The one-dimensional soft-Coulomb model of [H–He–H–H]²⁺

Three electrons on a continuous line repel by w(r) = 1/√(r² + 1), in atomic units. Fixed nuclei of charges 1, 2, 1 and 1 at x = −5.25, −2.75, 1.25 and 5.25 attract each with v(x) = −1/√((x + 5.25)² + 1) − 2/√((x + 2.75)² + 1) − 1/√((x − 1.25)² + 1) − 1/√((x − 5.25)² + 1). E is the lowest doublet, and E′ the lowest quartet. Nuclear repulsion is not included.

Bounds, including those on v and orbital energies, are rounded outwards (lower ones down, upper ones up). Gaps come from the printed numbers.

Cutting the line at ±13 with Neumann conditions can only lower E, and v ≥ −0.447 outside. With one, two or three electrons out there, their repulsion dropped and the rest bounded as below, the energy is at least −3.859 − 0.447 = −4.306, −2.272 − 2 × 0.447 = −3.166 or −3 × 0.447 = −1.341. So a lower bound for |x| < 13 holds on the whole line, up to −4.306.

At the nuclei, v(−5.25) = −1 − 2/√7.25 − 1/√43.25 − 1/√111.25 = −1.990, v(−2.75) = −1/√7.25 − 2 − 1/√17 − 1/√65 = −2.738, v(1.25) = −1/√43.25 − 2/√17 − 1 − 1/√17 = −1.880 and v(5.25) = −1/√111.25 − 2/√65 − 1/√17 − 1 = −1.585. Inside the cuts, orbitals 1 to 4 have energies of at least −2.272, −1.726, −1.567, −1.325. Dropping w gives E ≥ −2 × 2.272 − 1.726 = −6.270.

A preliminary trial state gives E ≤ −4.98. Bazley's inequality w ≥ P[P(w + c)⁻¹P]⁻¹P − c holds for any projection P and shift c > 0. If P keeps the orbital products with energy under the cutoff −4.98 + 3c, all others stay at or above −4.98, and a finite matrix gives the bound. Projected singly, the pairs in the orbitals (1,1,2), even or odd under exchange, would trade means for harmonic means:
pair | number | ⟨w⟩ | 1/⟨1/(w + 0.02)⟩ − 0.02
(1,1) even | 1 | 0.732 | 0.656
(1,2) odd | 1.5 | 0.496 − 0.083 ≈ 0.413 | 0.357
(1,2) even | 0.5 | 0.496 + 0.083 ≈ 0.579 | 0.464
First order is about −6.270 + 0.732 + 1.5 × 0.413 + 0.5 × 0.579 ≈ −4.629. The cutoff −4.92 keeps 24 doublets and gives −5.005. The best trial state's main configurations in the first eight orbitals have these uncertified weights.
orbitals | energy | in that matrix's lowest state | in the best trial state
(1,1,3) | −2 × 2.272 − 1.567 = −6.111 | 0.4635 | 0.4597
(1,1,4) | −2 × 2.272 − 1.325 = −5.869 | 0.2616 | 0.2396
(1,1,2) | −2 × 2.272 − 1.726 = −6.270 | 0.2071 | 0.2111
(1,2,3) | −2.272 − 1.726 − 1.567 = −5.565 | 0.0356 | 0.0388
(1,3,4) | −2.272 − 1.567 − 1.325 = −5.164 | 0.0110 | 0.0146
(1,3,3) | −2.272 − 2 × 1.567 = −5.406 | 0.0048 | 0.0063
(2,2,3) | −2 × 1.726 − 1.567 = −5.019 | 0.0035 | 0.0063
all others | – | 0.0129 | 0.0236

Rayleigh–Ritz with walls at ±13 gives upper bounds, and gaps are relative to w's effect, 1.29.
c | cutoff | Neumann states | lower | upper | gap | time
0.02 | −4.92 | 24 | −5.005 | −4.969 | 2.8% | 50 ms
0.2 | −4.38 | 59 | −4.991 | −4.979 | 0.93% | 60 ms
0.5 | −3.48 | 204 | −4.9851 | −4.9820 | 0.24% | 0.097 s
1 | −1.98 | 802 | −4.98350 | −4.98280 | 0.054% | 0.41 s
So −4.98350 ≤ E ≤ −4.98280. Removing electrons in turn (the least spin is lowest, by Lieb–Mattis) leaves [H–He–H–H]³⁺ in [−3.85883, −3.85881], costing 1.12397 to 1.12469, then [H–He–H–H]⁴⁺ in [−2.27144, −2.27143], costing 1.58737 to 1.58740.

The same method encloses the other state.
state | bound without w (inside the cuts) | main orbitals and weight | lower | upper | minus E
lowest quartet | −5.565 | (1,2,3), 70% | −4.695877 | −4.695825 | [0.286923, 0.287675]

Moving the four nuclei gives:
spacings | nuclear repulsion | that plus E | E′ − E
1.5, 3, 3 | 2.7360 | [−3.00670, −3.00575] | [0.45373, 0.45541]
2, 3.5, 3.5 | 2.2908 | [−3.03700, −3.03620] | [0.36167, 0.36304]
2.5, 4, 4 | 1.965324 | [−3.01818, −3.01747] | [0.286923, 0.287675]
3, 4.5, 4.5 | 1.7193 | [−2.9850, −2.9834] | [0.22669, 0.22857]
4, 5.5, 5.5 | 1.3740 | [−2.9251, −2.9218] | [0.15098, 0.15452]
So along this path the total has a local minimum between (1.5, 3, 3) and (2.5, 4, 4).